XY star of five spins with a mode that stretches one bond and shortens another

With Pauli matrices X, Y, Z, and no cut-off on the quanta, whose energy is the unit,
H = h + a†a + gV(a + a†), g = 0.3,
h = X₁X₂ + Y₁Y₂ + X₁X₃ + Y₁Y₃ + X₁X₄ + Y₁Y₄ + X₁X₅ + Y₁Y₅,
V = −X₁X₄ − Y₁Y₄ + X₁X₅ + Y₁Y₅.
Enclose the lowest energy E.

Bounds are rounded outwards (lower ones down, upper ones up). Gaps come from the printed numbers.

h has the lowest level −4.89898. With |A|² = A†A, dropping |a + gV|² leaves h − 0.09V² ≥ −5.158, where
V² = 4 − 2(Z₁Z₄ + Z₁Z₅ + X₄X₅ + Y₄Y₅).
The bound ignores the commutators
C = [h, V] = −2i(Z₁X₂Y₄ − Z₁Y₂X₄ − Z₁X₂Y₅ + Z₁Y₂X₅ + Z₁X₃Y₄ − Z₁Y₃X₄ − Z₁X₃Y₅ + Z₁Y₃X₅) + 4i(Z₁X₄Y₅ − Z₁Y₄X₅),
D = [V, C] = −8(X₁X₂ + Y₁Y₂ + X₁X₃ + Y₁Y₃ + X₁X₄ + Y₁Y₄ + X₁X₅ + Y₁Y₅) + 8(X₁X₂Y₄Y₅ + Y₁Y₂X₄X₅ + X₁X₃Y₄Y₅ + Y₁Y₃X₄X₅) − 4(X₁Y₂X₄Y₅ + X₁Y₂Y₄X₅ + Y₁X₂X₄Y₅ + Y₁X₂Y₄X₅ + X₁Y₃X₄Y₅ + X₁Y₃Y₄X₅ + Y₁X₃X₄Y₅ + Y₁X₃Y₄X₅),
C†C = 64 + 16(X₂X₃ + Y₂Y₃ + X₂X₄ + Y₂Y₄ + X₂X₅ + Y₂Y₅ + X₃X₄ + Y₃Y₄ + X₃X₅ + Y₃Y₅ − X₄X₅ − Y₄Y₅) − 8(Z₂Z₄ + Z₂Z₅ + Z₃Z₄ + Z₃Z₅) − 32Z₄Z₅ − 16(X₂X₃Y₄Y₅ + Y₂Y₃X₄X₅) + 8(X₂Y₃X₄Y₅ + X₂Y₃Y₄X₅ + Y₂X₃X₄Y₅ + Y₂X₃Y₄X₅).

Eigenstates have ⟨[H, Va]⟩ = ⟨(C − V)a − gV²⟩ = 0. Adding cg times this and its adjoint turns the square into |a + g(1 − c)V − gcC|², and leaves h − g²[(1 + c²)V² − c(1 − c)D + c²C†C]. Its lowest level, a lower bound on E for any c, is at least −5.061 at c = 0.03, −5.015 at 0.05, −4.964 at 0.1, −5.001 at 0.15 and −5.125 at 0.2 (near the best of eleven values tried, 10 ms in all). For c = 0.1 the operator is
h − 0.0909V² + 0.0081D − 0.0009C†C = −0.4212 + 0.9352(X₁X₂ + Y₁Y₂ + X₁X₃ + Y₁Y₃ + X₁X₄ + Y₁Y₄ + X₁X₅ + Y₁Y₅) + 0.1818(Z₁Z₄ + Z₁Z₅) − 0.0144(X₂X₃ + Y₂Y₃ + X₂X₄ + Y₂Y₄ + X₂X₅ + Y₂Y₅ + X₃X₄ + Y₃Y₄ + X₃X₅ + Y₃Y₅) + 0.0072(Z₂Z₄ + Z₂Z₅ + Z₃Z₄ + Z₃Z₅) + 0.1962(X₄X₅ + Y₄Y₅) + 0.0288Z₄Z₅ + 0.0648(X₁X₂Y₄Y₅ + Y₁Y₂X₄X₅ + X₁X₃Y₄Y₅ + Y₁Y₃X₄X₅) − 0.0324(X₁Y₂X₄Y₅ + X₁Y₂Y₄X₅ + Y₁X₂X₄Y₅ + Y₁X₂Y₄X₅ + X₁Y₃X₄Y₅ + X₁Y₃Y₄X₅ + Y₁X₃X₄Y₅ + Y₁X₃Y₄X₅) + 0.0144(X₂X₃Y₄Y₅ + Y₂Y₃X₄X₅) − 0.0072(X₂Y₃X₄Y₅ + X₂Y₃Y₄X₅ + Y₂X₃X₄Y₅ + Y₂X₃Y₄X₅).

The adiabatic bound works with the coordinate q = (a + a†)/2 instead. The zero-point energy of an oscillator of frequency κ gives a†a ≥ (1 − κ²)q² − (1 − κ)/2, and what is left can be minimized at each q. The lowest level of h + 0.6qV is concave in q, so it lies above its chords, and its slope is at most 1.74 in size. At q = 0, ±0.2, …, ±1.2 it is at least −4.899, −4.905, −4.923, −4.954, −4.999, −5.06, −5.143. With κ = 0.75 the worst piece is −4.899 − 0.03q + 0.4375q² − 0.125, at q ≈ 0.034, so E ≥ −5.025. A finer and wider grid gives −4.975 at κ = 0.85, and a coherent state at q = 0 gives E ≤ −4.898.

Ritz gives −4.9302 with 1 quantum, −4.93199 with 2 and −4.9321388 with 4. From below, E ≥ x if every 32×32 pivot Fₙ = h + n − x − (n + 1)g²VFₙ₊₁⁻¹V is positive, where a completed square shows Fₙ ≥ n/2 for large n. With that and Ritz at 15 quanta, E is in [−4.9321396, −4.9321395] (60 ms). Relative to the shift from h's level (≈ 0.0332) the gaps are 680% (square), 96% (commutator) and 129% (adiabatic).

uncertified means | h | V² | D | C†C
lowest level at c = 0 | −4.88 | 3.08 | 41.97 | 150.28
at c = 0.1 | −4.89 | 2.84 | 39.71 | 148.30
Ritz state, with ⟨a†a⟩ ≈ 0.0072 | −4.87 | 2.76 | 39.20 | 149.43

As g varies, with the lower bounds on the left:
g | square | commutator (c) | adiabatic (κ) | E | coherent state
0.075 | −4.915 | −4.903 (0.1) | −4.904 (0.99) | [−4.901, −4.900] | −4.898
0.15 | −4.961 | −4.915 (0.1) | −4.919 (0.96) | [−4.907, −4.906] | −4.898
0.225 | −5.040 | −4.934 (0.1) | −4.939 (0.92) | [−4.918, −4.917] | −4.898
0.3 | −5.158 | −4.964 (0.1) | −4.975 (0.85) | [−4.933, −4.932] | −4.898
0.45 | −5.534 | −5.071 (0.1) | −5.100 (0.6) | [−4.984, −4.983] | −4.898
0.6 | −6.167 | −5.564 (0.1) | −5.510 (0.1) | [−5.170, −5.169] | −5.035